Quantum free energy of a curved valley at T = 1

With ħ and Boltzmann's constant 1, H = (p_x² + p_y²)/2 + V on the whole plane, and V = 2x² + 2y² + (1/8)(x² − 4y)². Bound F = −T ln Z, where Z = tr e^(−H/T).

Bounds are rounded outwards (lower ones down, upper ones up), and the gaps between them come from the printed numbers, unless stated otherwise.

Expanded, V = (1/8)x⁴ − x²y + 2x² + 4y².

Take a Gaussian state centred at 0 with covariances [3/10, 0; 0, 1/5] in position and [4/3, 0; 0, 19/12] in momentum. By Wick, ⟨x⁴⟩ = 27/100, ⟨x²y⟩ = 0, ⟨x²⟩ = 3/10 and ⟨y²⟩ = 1/5, so ⟨H⟩ = 35/24 + 27/800 + 3/5 + 4/5 = 6941/2400. The covariances' product has eigenvalues (n + ½)² = 19/60, 2/5, and those Bose occupations give the entropy S = Σ[(n + 1)ln(n + 1) − n ln n] ≈ 0.64698. Any state has ⟨H⟩ − TS ≥ F (Gibbs–Bogoliubov), so F ≤ 2.2452.

Oscillator states |n,m⟩ of frequencies 2 and 14/5 have ⟨H⟩ ≈ 0.0468750n² + 2.04688n + 2.82857m + 2.43772, whose lowest values are 2.438, 4.531, 5.266, 6.719, 7.360, 8.095. By Peierls's inequality their Boltzmann factors sum to at most Z, so all those with n, m ≤ 17 together give F ≤ 2.2471.

From below, V = 2x² + 2y² + P with P = (1/8)(x² − 4y)² ≥ 0. Dropping P lowers every level, and leaves a harmonic well with floor 0 and ω² = 4, 4. The floor plus Σ T ln(2 sinh(ω/2T)), about 0.85459 + 0.85459, gives F ≥ 1.7091.

Golden–Thompson, tr e^(A+B) ≤ tr e^A e^B, puts F above its classical value: Z ≤ (T/2π) ∫e^(−V/T). The first factor is 0.159155, and interval arithmetic puts the integral at most 1.0986, so F ≥ 1.7438.

Jensen's inequality for paths about their centroid (Feynman–Hibbs) smears V with variance 1/(12T) = 1/12 into (1/8)x⁴ − x²y + (33/16)x² + 4y² − (1/12)y + 193/384. The same formula then bounds Z from below, with an integral of at least 0.65664, so F ≤ 2.2585.

Another split, picked for its gap in a larger basis, is V = (9/4)x² + 2y² − y − 1/8 + P with P = (1/8)(x² − 4y − 1)². Now keep P, and let Π project on the harmonic well's states of few quanta. The levels of ΠHΠ bound F from above. Replacing P by the smaller PΠ(ΠPΠ)⁻¹ΠP (Bazley–Fox) bounds it from below, and changes only finitely many harmonic levels, so the rest sum exactly. Gaps are relative to the estimated mean energy above V's minimum, Δ ≈ 2.91.
quanta | states | F ≥ | F ≤ | gap/Δ | time
1 | 3 | 2.159 | 2.342 | 6.3% | <0.01 s
2 | 6 | 2.212 | 2.272 | 2.1% | <0.01 s
4 | 15 | 2.2304 | 2.2349 | 0.15% | <0.01 s
6 | 28 | 2.23160 | 2.23193 | 0.011% | 0.01 s
8 | 45 | 2.231681 | 2.231705 | 0.00082% | 0.01 s
12 | 91 | 2.2316866 | 2.2316868 | 6.9×10⁻⁶% | 0.04 s
With 15 states the first levels lie in [2.429, 2.431], [4.482, 4.487], [5.238, 5.247], [6.59, 6.64], [7.23, 7.32], [7.97, 8.22]. With the first split, 45 states would leave an unrounded gap of 0.00085% of Δ.

These are the bounds on F over a range of temperatures, with each simple method's parameters chosen anew.
T | harmonic: F ≥ | classical: F ≥ | 91 states | Gaussian: F ≤ | Peierls: F ≤ | Hibbs: F ≤
2 | 0.165 | 0.735 | [0.993, 0.995] | 1.031 | 1.034 | 0.998
1 | 1.709 | 1.743 | [2.231, 2.232] | 2.246 | 2.248 | 2.259
1/2 | 1.981 | 1.562 | [2.419, 2.420] | 2.426 | 2.428 | 2.584
1/4 | 2.002 | 1.127 | [2.429, 2.430] | 2.434 | 2.435 | 3.175